Magnetization steps of spins 1/2 on a pair of 7-rings joined by one bond

All 14 sites have spin s = 1/2. H = Σ J Sᵢ·Sⱼ over 15 bonds:
J = 1 on 1–2, 1–7, 1–8, 2–3, 3–4, 4–5, 5–6, 6–7, 8–9, 8–14, 9–10, 10–11, 11–12, 12–13, 13–14
Bound the lowest energy E(S) of each total spin. With M the total Sᶻ, which M are provably the ground state's in H − hM?

Bounds on E(S) are rounded outwards (lower ones down, upper ones up), and the largest ε is rounded up. Gaps, steps and percentages come from the printed numbers.

The polarized state has E(7) = 15×0.25 = 3.75. A magnon Σ uᵢS⁻ᵢ lowers this by ε if εuᵢ = Σⱼ J sⱼ(uᵢ − uⱼ). Here Σⱼ J sⱼ is 1.5 on {1,8} and 1 on {2…7,9…14}, which leads to ε(ε³ − (7/2)ε² + (7/2)ε − 7/8)³(ε⁴ − (9/2)ε³ + 6ε² − (19/8)ε + 1/8) = 0. The largest ε is the top root of ε⁴ − (9/2)ε³ + 6ε² − (19/8)ε + 1/8, just under 2.4113. Magnons are bosons whose hard cores and SᶻSᶻ repulsion (J > 0) only raise the energy, so E(7 − k) ≥ 3.75 − 2.4113k, and ε is the saturation field.

For S = 2, split H − (9/7)M into solvable pieces, whose minima add up to a lower bound. S(A) sums the spins on the sites A, and a ⊗ b → c gives the sizes of two spins and of their sum. M′ is a piece's own M:
  (4/7) S₁·S₂ − (4/7)M′ is least at 1/2 ⊗ 1/2 → 0: (4/7)×(−3/4) − (4/7)×0 = −3/7; likewise S₁·S₇, S₈·S₉ and S₈·S₁₄
  (1/7) S₁·S₈ − (1/7)M′ is least at 1/2 ⊗ 1/2 → 0: (1/7)×(−3/4) − (1/7)×0 = −3/28
  (5/7) S₂·S₃ − (5/7)M′ is least at 1/2 ⊗ 1/2 → 0: (5/7)×(−3/4) − (5/7)×0 = −15/28; likewise S₆·S₇, S₉·S₁₀ and S₁₃·S₁₄
  (4/7) S₃·S₄ − (4/7)M′ is least at 1/2 ⊗ 1/2 → 0: (4/7)×(−3/4) − (4/7)×0 = −3/7; likewise S₅·S₆, S₁₀·S₁₁ and S₁₂·S₁₃
  (5/7) S₄·S₅ − (5/7)M′ is least at 1/2 ⊗ 1/2 → 0: (5/7)×(−3/4) − (5/7)×0 = −15/28; likewise S₁₁·S₁₂
  (3/7) S₁·S(2,7,8) is least at 1/2 ⊗ 3/2 → 1: (3/7)×(−5/4) = −15/28; likewise S₈·S(1,9,14)
  (2/7) S₃·S(2,4) is least at 1/2 ⊗ 1 → 1/2: (2/7)×(−1) = −2/7; likewise S₆·S(5,7), S₁₀·S(9,11) and S₁₃·S(12,14)
  (1/7) S₄·S(3,5) is least at 1/2 ⊗ 1 → 1/2: (1/7)×(−1) = −1/7; likewise S₅·S(4,6), S₁₁·S(10,12) and S₁₂·S(11,13)
Bonds in several pieces get their full J: 4/7 + 3/7 = 1 on 1–2; 2×3/7 + 1/7 = 1 on 1–8; 5/7 + 2/7 = 1 on 2–3; 4/7 + 2/7 + 1/7 = 1 on 3–4; 5/7 + 2×1/7 = 1 on 4–5 (and bonds equivalent by symmetry). The pieces' fields total 2×4/7 + 1/7 = 9/7 on 1, 8; 5/7 + 4/7 = 9/7 on 2…7, 9…14. The sum is −4×3/7 − 3/28 − 4×15/28 − 4×3/7 − 2×15/28 − 2×15/28 − 4×2/7 − 4×1/7 = −267/28, so at M = S, E(S) ≥ −267/28 + (9/7)S.

A moment bound minimizes ⟨H⟩ requiring only ⟨O†O⟩ ≥ 0 for spin polynomials O of a given degree (at degree 3, scalars and vectors on connected sites), and that S² acts as S(S+1) in the moments used. From degree 2 it also uses two facts about a sector's lowest state: ⟨[H, Sᵢ·Sⱼ×Sₖ]⟩ = 0, and ⟨[O, [H, O]]⟩ ≥ 0 for O = Σ c Sᵢ·Sⱼ. At S = 2 the sizes are 22 (<0.1 s), 496 (0.6 s) and 726 (1 s) moments. Certified bounds on E(S), with the pieces retuned for each S:
S | multiplets | magnons ≥ | pieces ≥ | degree 1 ≥ | degree 2 ≥ | degree 3 ≥ | trial ≤
6 | 13 | 1.338 | 1.250 | −4.299 | 1.338 | 1.338 | 1.339
5 | 77 | −1.073 | −1.050 | −6.006 | −0.696 | −0.585 | −0.507
4 | 273 | −3.484 | −3.050 | −7.422 | −2.548 | −2.421 | −2.338
3 | 637 | −5.896 | −5.050 | −8.547 | −4.157 | −4.026 | −3.803
2 | 1001 | −8.307 | −6.965 | −9.385 | −5.375 | −5.256 | −5.093
1 | 1001 | −10.718 | −7.250 | −9.938 | −6.021 | −5.949 | −5.897
0 | 429 | −13.130 | −7.250 | −10.211 | −6.220 | −6.138 | −6.129

Relative to the spectrum's width, about 3.75 + 6.129 = 9.879, the worst gaps to the trial energies are 71% for magnons (at S = 0), 19% for pieces (at S = 2), 57% for degree 1 (at S = 6), 3.6% for degree 2 (at S = 3) and 2.3% for degree 3 (at S = 3).

M = S is lowest wherever its trial energy − hS is below the lower bound − hS′ of every other spin S′. That proves these steps below saturation:
  M = 0 between h = 0 and −5.949 + 6.129 = 0.18
  M = 1 between h = −5.897 + 6.138 = 0.241 and −5.256 + 5.897 = 0.641
  M = 2 between h = −5.093 + 5.949 = 0.856 and −4.026 + 5.093 = 1.067
  M = 4 between h = −2.338 + 4.026 = 1.688 and −0.585 + 2.338 = 1.753
  M = 6 between h = 1.339 + 0.585 = 1.924 and 3.75 − 1.339 = 2.411
The widest of these, at 6/7 of the full M, spans 20% of the saturation field. The table leaves M = 3 and 5 undecided.